Partition function of an Ising ferromagnet on a random cubic graph

Spins σ = ±1 on sites a to n have H = −ΣJσσ′ over 21 bonds.
J = 1: ai, am, an, bc, dg, ek, em, gh, hj, jm
J = 2: bk, cf, ci, dn, ef, gj
J = 3: bl, dl, fh, il, kn
Bound ln Z at kT = 5.

Bounds are rounded outwards (lower ones down, upper ones up), and the gaps between them come from the printed numbers.

As a trial state, keep only the tree ai, bl, cf, ci, dl, dn, ef, em, fh, gj, hj, il, kn. Correlations multiply along it, with t₁ = tanh(1/5) = 0.1974, t₂ = tanh(2/5) = 0.3799 and t₃ = tanh(3/5) = 0.5370, so the other bonds' J⟨σσ⟩ are: am via icfe, t₁²t₂³; an via ild, t₁t₂t₃²; bc via li, t₂t₃²; bk via ldn, 2t₂t₃³; dg via licfhj, t₁t₂³t₃³; ek via fcildn, t₂⁴t₃³; gh via j, t₁t₂; jm via hfe, t₁²t₂t₃. Gibbs–Bogoliubov adds (t₁t₂ + t₂t₃² + t₁²t₂t₃ + t₁t₂t₃² + 2t₂t₃³ + t₁²t₂³ + t₁t₂³t₃³ + t₂⁴t₃³)/T to 14 ln 2 + 3 ln cosh(1/5) + 5 ln cosh(3/5) + 5 ln cosh(2/5), so ln Z ≥ 11.071. Retuning the tree's correlations gives 11.089, with hj moving most, to 0.29.

If a random tree contains each bond with probability ρ, then H is the mean of tree models with couplings J/ρ, and convexity bounds ln Z from above. With the two trees
ai, bc, bl, dl, dn, ek, em, fh, gh, gj, il, jm, kn
am, an, bk, bl, cf, ci, dg, dl, ef, fh, hj, il, kn
equally likely, ln Z ≤ 14 ln 2 + 5 ln cosh(2/5) + 3 ln cosh(4/5) + 5 ln cosh(3/5) ≤ 11.817. Weighting all spanning trees by Π|J| makes ρ = |J| times the effective resistance: it runs from about 0.41 on bc to about 0.83 on fh. The unrounded values give 11.850.

Any n sites can hold Σρ ≤ n − 1, and within that limit the best ρ evens out |J|/ρ. Taking the densest part each time, and then contracting it, gives the bonds among b, d, k, l, n, with Σ|J| = 13 for four tree bonds; then bc, ci, il, with Σ|J| = 6 for two tree bonds; then fh, with Σ|J| = 3 for one tree bond; then the rest, with Σ|J| = 15 for six tree bonds. So ln Z ≤ 14 ln 2 + 4 ln cosh(13/20) + 3 ln cosh(3/5) + 6 ln cosh(1/2) ≤ 11.727, whatever the signs.

Splitting Z by the relative signs of some spins merges them into one, which feels the sum of their fields. Each line bounds one branch's ln Z with its own best ρ, after any constant ΣJσσ′/T among the merged spins.
b = i: field a + 3c + 2k + 6l; 13 ln 2 + ln cosh(6/5) + 3 ln cosh(2/3) + 2 ln cosh(3/5) + 6 ln cosh(1/2) ≤ 11.2881
b = −i: field −a − c + 2k; 13 ln 2 + 3 ln cosh(3/5) + 9 ln cosh(4/9) ≤ 10.3824
b = i = n: field 2a + 3c + 2d + 5k + 6l; 12 ln 2 + ln cosh(6/5) + 2 ln cosh(1) + 2 ln cosh(3/5) + 6 ln cosh(1/2) ≤ 10.840
b = i = −n: field 3c − 2d − k + 6l; 12 ln 2 + ln cosh(6/5) + ln cosh(1) + 2 ln cosh(3/5) + 3 ln cosh(7/15) + 3 ln cosh(2/5) + ln cosh(1/5) ≤ 10.255
b = −i = n: field −c + 2d + 5k; 12 ln 2 + ln cosh(1) + 2 ln cosh(3/5) + 6 ln cosh(13/30) + ln cosh(2/5) + ln cosh(1/5) ≤ 9.737
b = −i = −n: field −2a − c − 2d − k; 12 ln 2 + 2 ln cosh(3/5) + 8 ln cosh(17/40) + ln cosh(2/5) ≤ 9.438
The table sums Z over these branches and those of further splits, giving each its own retuned tree for the lower bound. The spins are picked greedily for the upper bound, in an untimed search. Gaps are relative to ln Z − 14 ln 2, which by enumeration is 1.596.
spins merged | ln Z ≥ | ln Z ≤ | gap | time
bi | 11.127 | 11.628 | 31% | 0.1 s
bin | 11.201 | 11.599 | 25% | 0.2 s
binl | 11.211 | 11.492 | 18% | 0.5 s
binld | 11.211 | 11.500 | 18% | 0.8 s
binldc | 11.216 | 11.509 | 18% | 1 s
binldce | 11.248 | 11.425 | 11% | 2 s
binldceh | 11.266 | 11.385 | 7.5% | 3 s

Of one ring of 3 bonds, none is frustrated; of one ring of 4 bonds, none is frustrated. Enumeration gives the levels −37 (×2), −31 (×4), −29 (×10), −27 (×14), … and ln Z = 11.300. Bethe's choice ρ = 1 gives 11.221, which the bounds already show to be too low. At other temperatures, without branching, ln Z is bounded as follows.
T | tree ≥ | exact | reweighted ≤
20 | 9.78 | 9.80 | 9.84
10 | 10.04 | 10.10 | 10.24
5/2 | 15.93 | 16.17 | 16.81
5/4 | 30.31 | 30.32 | 30.45